Five pairs in 10 evenly spaced levels, with a coupling of finite range in energy

A grain has 10 twofold levels at ε₁, …, ε₁₀ = 0, 1, …, 9. With b_i† creating a pair in level i and n_i = b_i†b_i = 0 or 1, H = Σ 2ε_i n_i − Σ G_ij b_i†b_j, where G_ij = 1.6 for |i − j| ≤ 2 and 0 beyond. Bound the lowest energy E of 10 electrons that are all paired (252 states).

Bounds are rounded outwards (lower ones down, upper ones up). Gaps come from the printed numbers.

The best single filling of five levels gives E ≤ 20 − 8 = 12. Second-order perturbation theory lowers that by 1.6²/2 + 1.6²/4 + 1.6²/4 ≈ 2.560, to 9.440, which the bounds below show to be over E. ⟨H⟩ is linear in the positive matrix P_ij = ⟨b_i†b_j⟩ of trace 5, and a single pair's energies are ≥ −3.70, 0.16, 2.20, 4.37, …, so E ≥ 5·(−3.70) = −18.50. Yang's cap of 5·6/10 = 3 on P's eigenvalues gives E ≥ 3·(−3.70) + 2·0.16 ≥ −10.78.

Projected BCS gives E ≤ 8.193 and diagonalization gives E ≤ 8.020, a gain of 3.98 on the single filling, and gaps are shares of that. Minimizing ⟨H⟩ under more and more conditions that every state obeys (⪰ 0 marks a Gram matrix) gives lower bounds:
(1) P ⪰ 0, ⟨n_i⟩ ≤ 1 and Σ⟨n_i⟩ = 5 (55 moments, 30 ms): E ≥ −12.706, gap 521%. This optimum has |P(1,2)| = 1.00, above √((1 − ⟨n₁⟩)(1 − ⟨n₂⟩)) = √((1 − 1.00)(1 − 1.00)), which (2) forbids.
(2) Holes, ⟨b_i b_j†⟩ ⪰ 0 (55 moments, 30 ms): E ≥ 4.438, gap 90%.
(3) Positive density matrices for all 45 sets of two levels (100 moments, 0.1 s): E ≥ 4.438, no gain to these digits.
(4) ⟨n_i n_j⟩ ⪰ 0 and Σ_j ⟨n_i n_j⟩ = 5⟨n_i⟩ (100 moments, 0.2 s): E ≥ 7.337, gap 17%. This optimum violates (5), with the eigenvalue −0.096 at k = 4.
(5) The 20 matrices ⟨m b_i†b_j + (1 − m) b_j b_i†⟩ ⪰ 0, with m = n_k or 1 − n_k and i, j ≠ k (100 moments, 0.2 s): E ≥ 7.444, gap 14%.
(6) Both halves of (5) separately, with Σ_(k≠i,j) ⟨n_k b_i†b_j⟩ = 4 P_ij for i ≠ j (460 moments, 0.4 s): E ≥ 7.523, gap 12%.
At (5), dropping (2) gives 7.352, (3) gives 5.320 and (4) gives 7.145.

Some of the moments at some of these optima (uncertified), beside the trial states':
optimum | (1) | (2) | (4) | (6) | projected BCS | diagonalization
⟨n₁⟩ | 1.00 | 0.97 | 0.99 | 0.99 | 0.99 | 0.99
⟨n₂⟩ | 1.00 | 0.88 | 0.94 | 0.94 | 0.97 | 0.97
⟨n₃⟩ | 1.00 | 0.62 | 0.80 | 0.82 | 0.90 | 0.89
⟨n₄⟩ | 1.00 | 0.50 | 0.63 | 0.68 | 0.75 | 0.73
⟨n₅⟩ | 0.69 | 0.50 | 0.52 | 0.54 | 0.56 | 0.56
⟨n₆⟩ | 0.23 | 0.50 | 0.48 | 0.46 | 0.44 | 0.44
⟨n₇⟩ | 0.06 | 0.50 | 0.37 | 0.32 | 0.25 | 0.27
⟨n₈⟩ | 0.01 | 0.38 | 0.20 | 0.18 | 0.10 | 0.11
⟨n₉⟩ | 0.002 | 0.12 | 0.06 | 0.06 | 0.03 | 0.03
⟨n₁₀⟩ | 0.0003 | 0.03 | 0.01 | 0.01 | 0.01 | 0.01
P(5,1) | 0.83 | 0.12 | 0.08 | 0.07 | 0.04 | 0.05
P(5,4) | 0.83 | 0.50 | 0.40 | 0.36 | 0.27 | 0.29
P(5,6) | 0.40 | 0.50 | 0.26 | 0.26 | 0.33 | 0.29
P(5,7) | 0.21 | 0.50 | 0.30 | 0.28 | 0.28 | 0.28
P(5,10) | 0.01 | 0.12 | 0.02 | 0.04 | 0.05 | 0.04
P's top eigenvalue | 5.00 | 3.13 | 1.82 | 1.87 | 1.72 | 1.72

In all, E is 7.523 to 8.020, with the lower bound from step (6), whose own certificate isn't printed. Other sectors are bounded by separate runs of step (6) and of the trial states. A single electron added to level 6 blocks it and brings ε = 5, for an energy of 15.883 to 15.953, while 5 pairs have 7.523 to 8.020 and 6 have 16.016 to 16.467. The first minus the mean of the other two, an odd–even difference, is 3.639 to 4.184, so an unpaired electron in this level costs energy.